Moment hierarchy for the transverse-field Ising ferromagnet on the diamond-decorated face-centred cubic lattice, J = (−1, −1), h = 3

Spins 1/2 with Pauli matrices X, Y, Z sit on the infinite face-centred cubic lattice with every bond replaced by a bonded pair of sites, each joined to both its ends. Its 3D cell has 13 sites (A, B1 to B12), and B1(0,−1,0) is B1 shifted by (0,−1,0) cells. Each cell's 30 bonds form two symmetry classes:
class 1, J₁ = −1: A–B1, A–B1(0,−1,0), A–B2, A–B2(0,1,1), A–B3, A–B3(1,0,1), A–B4, A–B4(1,−1,0), A–B5, A–B5(0,0,−1), A–B6, A–B6(1,−1,0), A–B7, A–B7(−1,0,0), A–B8, A–B8(0,1,1), A–B9, A–B9(−1,0,0), A–B10, A–B10(0,0,−1), A–B11, A–B11(1,0,1), A–B12, A–B12(0,−1,0) (making a connected net)
class 2, J₂ = −1: B1–B12, B2–B8, B3–B11, B4–B6, B5–B10, B7–B9 (making dimers)
H = Σ J ZᵢZⱼ − h Σ Xᵢ counts each bond once, with h = 3. Bound the ground-state energy per site, e.

Bounds and proved ranges are rounded outwards (lower ends down, upper ends up). Gaps and percentages come from the printed numbers.

Let z₁, z₂ be the means of ⟨ZZ⟩ over each class and x(A), x(B) those of ⟨X⟩ over each letter's sites. Then e = −(24/13)z₁ − (6/13)z₂ − (3/13)x(A) − (36/13)x(B). Squares give a first bound. Products are symmetrized, so that anticommuting strings cancel, and a string outside H is bounded by ±1.
Call A site 0 and B1, B2, B3, B4, B5, B6, B7, B8, B9, B10, B11, B12, B1(0,−1,0), B5(0,0,−1), B7(−1,0,0), B9(−1,0,0), B10(0,0,−1), B12(0,−1,0), B2(0,1,1), B3(1,0,1), B4(1,−1,0), B6(1,−1,0), B8(0,1,1), B11(1,0,1) sites 1 to 24, with T₁ = Z₀Z₁+Z₀Z₂+Z₀Z₃+Z₀Z₄+Z₀Z₅+Z₀Z₆+Z₀Z₇+Z₀Z₈+Z₀Z₉+Z₀Z₁₀+Z₀Z₁₁+Z₀Z₁₂+Z₀Z₁₃+Z₀Z₁₄+Z₀Z₁₅+Z₀Z₁₆+Z₀Z₁₇+Z₀Z₁₈+Z₀Z₁₉+Z₀Z₂₀+Z₀Z₂₁+Z₀Z₂₂+Z₀Z₂₃+Z₀Z₂₄ and T₂ = X₀. For V = −1.28 + 0.03 T₁ + T₂,
  0 ≤ V² = 1.6384 − 0.0768 T₁ − 2.56 T₂ + 0.0009 T₁² + 0.06 T₁T₂ + T₂².
On average T₁ = 24z₁, T₂ = x(A), T₁² ≤ 552 + 24z₂, T₁T₂ = 0 and T₂² = 1, so −1.8432 z₁ + 0.0216 z₂ − 2.56 x(A) ≥ −3.1352.
Call B1 site 0 and A, A(0,1,0), B12 sites 1 to 3, with T₁ = Z₀Z₁+Z₀Z₂, T₂ = Z₀Z₃ and T₃ = X₀. For V = −1.28 + 0.34 T₁ + 0.17 T₂ + T₃,
  0 ≤ V² = 1.6384 − 0.8704 T₁ − 0.4352 T₂ − 2.56 T₃ + 0.1156 T₁² + 0.1156 T₁T₂ + 0.68 T₁T₃ + 0.0289 T₂² + 0.34 T₂T₃ + T₃².
On average T₁ = 2z₁, T₂ = z₂, T₃ = x(B), T₁² ≤ 4, T₁T₂ = 2z₁, T₁T₃ = 0, T₂² = 1, T₂T₃ = 0 and T₃² = 1, so −1.5096 z₁ − 0.4352 z₂ − 2.56 x(B) ≥ −3.1297.
Multiplying by 0.09014 and 1.082 and adding gives e ≥ −3.66895 + R, with the remainder R = −0.04663 z₁ + 0.00741 z₂ − 0.00002 x(A) + 0.00069 x(B) (rounded away from zero). Since z₁ ≤ 1, z₂ ≥ −1, x(A) ≤ 1 and x(B) ≥ −1, R ≥ −0.05475. So e ≥ −3.7237.

Any state bounds e from above. These repeat a unit along the given cell vectors, perhaps with commuting or disjoint gates on top, so that interval arithmetic can evaluate them on the infinite lattice.
optimized unit | repeated by | e ≤
13 unentangled spins | (1,0,0) (0,1,0) (0,0,1) | −3.5216
13 spins with 30 commuting gates exp(−iθSᶻSᶻ), one a bond, in local axes | (1,0,0) (0,1,0) (0,0,1) | −3.5334
one 13-site cluster | (1,0,0) (0,1,0) (0,0,1) | −3.5328
one 13-site cluster joined by one 4-site gate | (1,0,0) (0,1,0) (0,0,1) | −3.5330

The matrix ⟨P†Q⟩ over any list of operators is positive semidefinite in every state. A ground state averaged over symmetries keeps its energy, so entries can be equated under translations and 96 point operations, and many vanish or coincide by spin symmetries and time reversal. Optimizing over the remaining entries, or moments, is a semidefinite program, whose dual certificate is verified in interval arithmetic. Lists are centred on A and B1, with 1 included, and reach is the sum of an operator's sites' distances from the centre, in bonds. For example, with A, B1, B2, B3 as sites 0 to 3, the matrix's real part includes
P \ Q | Z₀ | Z₁ | Z₂ | Z₃ | iY₀
Z₀ | 1 | z₁ | z₁ | z₁ | x(A)
Z₁ | z₁ | 1 | ⟨Z₁Z₂⟩ | ⟨Z₁Z₃⟩ | 0
Z₂ | z₁ | ⟨Z₁Z₂⟩ | 1 | ⟨Z₂Z₃⟩ | 0
Z₃ | z₁ | ⟨Z₁Z₃⟩ | ⟨Z₂Z₃⟩ | 1 | 0
iY₀ | x(A) | 0 | 0 | 0 | 1

rung | operators added (how many at each centre) | moments | e ≥ | relative gap to −3.5334 | uncertified z₁, z₂, x(A), x(B) | seconds
1 | X, Y, Z to reach 1 (75+12); H's own bond strings to reach 1 (24+3) | 46 | −3.5768 | 1.2% | 0.62, 0.48, 0.35, 0.77 | <0.1
2 | X, Y, Z to reach 2 (111+144); H's own bond strings to reach 4 (60+71) | 388 | −3.5532 | 0.56% | 0.63, 0.49, 0.28, 0.76 | 0.6
3 | other Pauli strings on bonds to reach 2 (288+40) | 722 | −3.5361 | 0.076% | 0.63, 0.47, 0.22, 0.76 | 3
4 | other Pauli strings on bonds to reach 4 (480+568) | 3012 | −3.5351 | 0.048% | 0.63, 0.47, 0.21, 0.76 | 25

Starting from rung 3's −3.5361, each group of operators is either dropped or extended by one shell:
operators | e ≥ if dropped | next reach (how many) | moments | e ≥ if extended
X, Y, Z | −3.5467 | not run | – | –
H's own bond strings | −3.5362 | not run | – | –
other Pauli strings on bonds | −3.5532 | 3 (480+392) | 2156 | −3.5351
Dropping other Pauli strings on bonds costs most, 0.0171 or 633% of that rung's gap.

Rung 4 raises the −3.7237 worked out above to −3.5351, with a separate certificate that isn't printed. So −3.5351 ≤ e ≤ −3.5334. Quantum Monte Carlo on 832 sites at temperature 1/10 gives an uncertified −3.5346 ± 0.0010. Minimizing and maximizing a mean under rung 3 and e ≤ −3.5334 bounds it too.
symmetry-averaged mean | rung 4, uncertified | best trial state | proved range
z₁ | 0.630 | 0.633 | 0.594 to 0.664
z₂ | 0.466 | 0.467 | 0.422 to 0.507
x(A) | 0.214 | 0.200 | not run
x(B) | 0.761 | 0.759 | 0.733 to 0.788
ZZ on A–A(1,0,0) (2 steps) | 0.951 | not run | 0.904 to 0.977
ZZ on A–B1(−1,0,0) (3 steps) | 0.627 | not run | 0.585 to 0.662
ZZ on A–B2(1,0,0) (3 steps) | 0.628 | not run | 0.585 to 0.663

At other values of h, rung 3 and a state with commuting gates, its repeating unit and angles chosen afresh for each row, give these bounds, beside the rung's uncertified means:
h | e ≥ | e ≤ | relative gap | z₁ | z₂ | x(A) | x(B) | ZZ on A–A(1,0,0)
0 | −2.3077 | −2.3076 | 0.0043% | 1.00 | 1.00 | 0.00 | 0.00 | 1.00
1 | −2.4611 | −2.4610 | 0.0041% | 0.94 | 0.90 | 0.05 | 0.32 | 1.00
2 | −2.8944 | −2.8937 | 0.024% | 0.80 | 0.67 | 0.11 | 0.59 | 0.99
4 | −4.3139 | −4.3058 | 0.19% | 0.46 | 0.31 | 0.39 | 0.87 | 0.83
5 | −5.1841 | −5.1672 | 0.33% | 0.30 | 0.20 | 0.61 | 0.93 | 0.58
7 | −7.0963 | −7.0865 | 0.14% | 0.10 | 0.09 | 0.91 | 0.99 | 0.08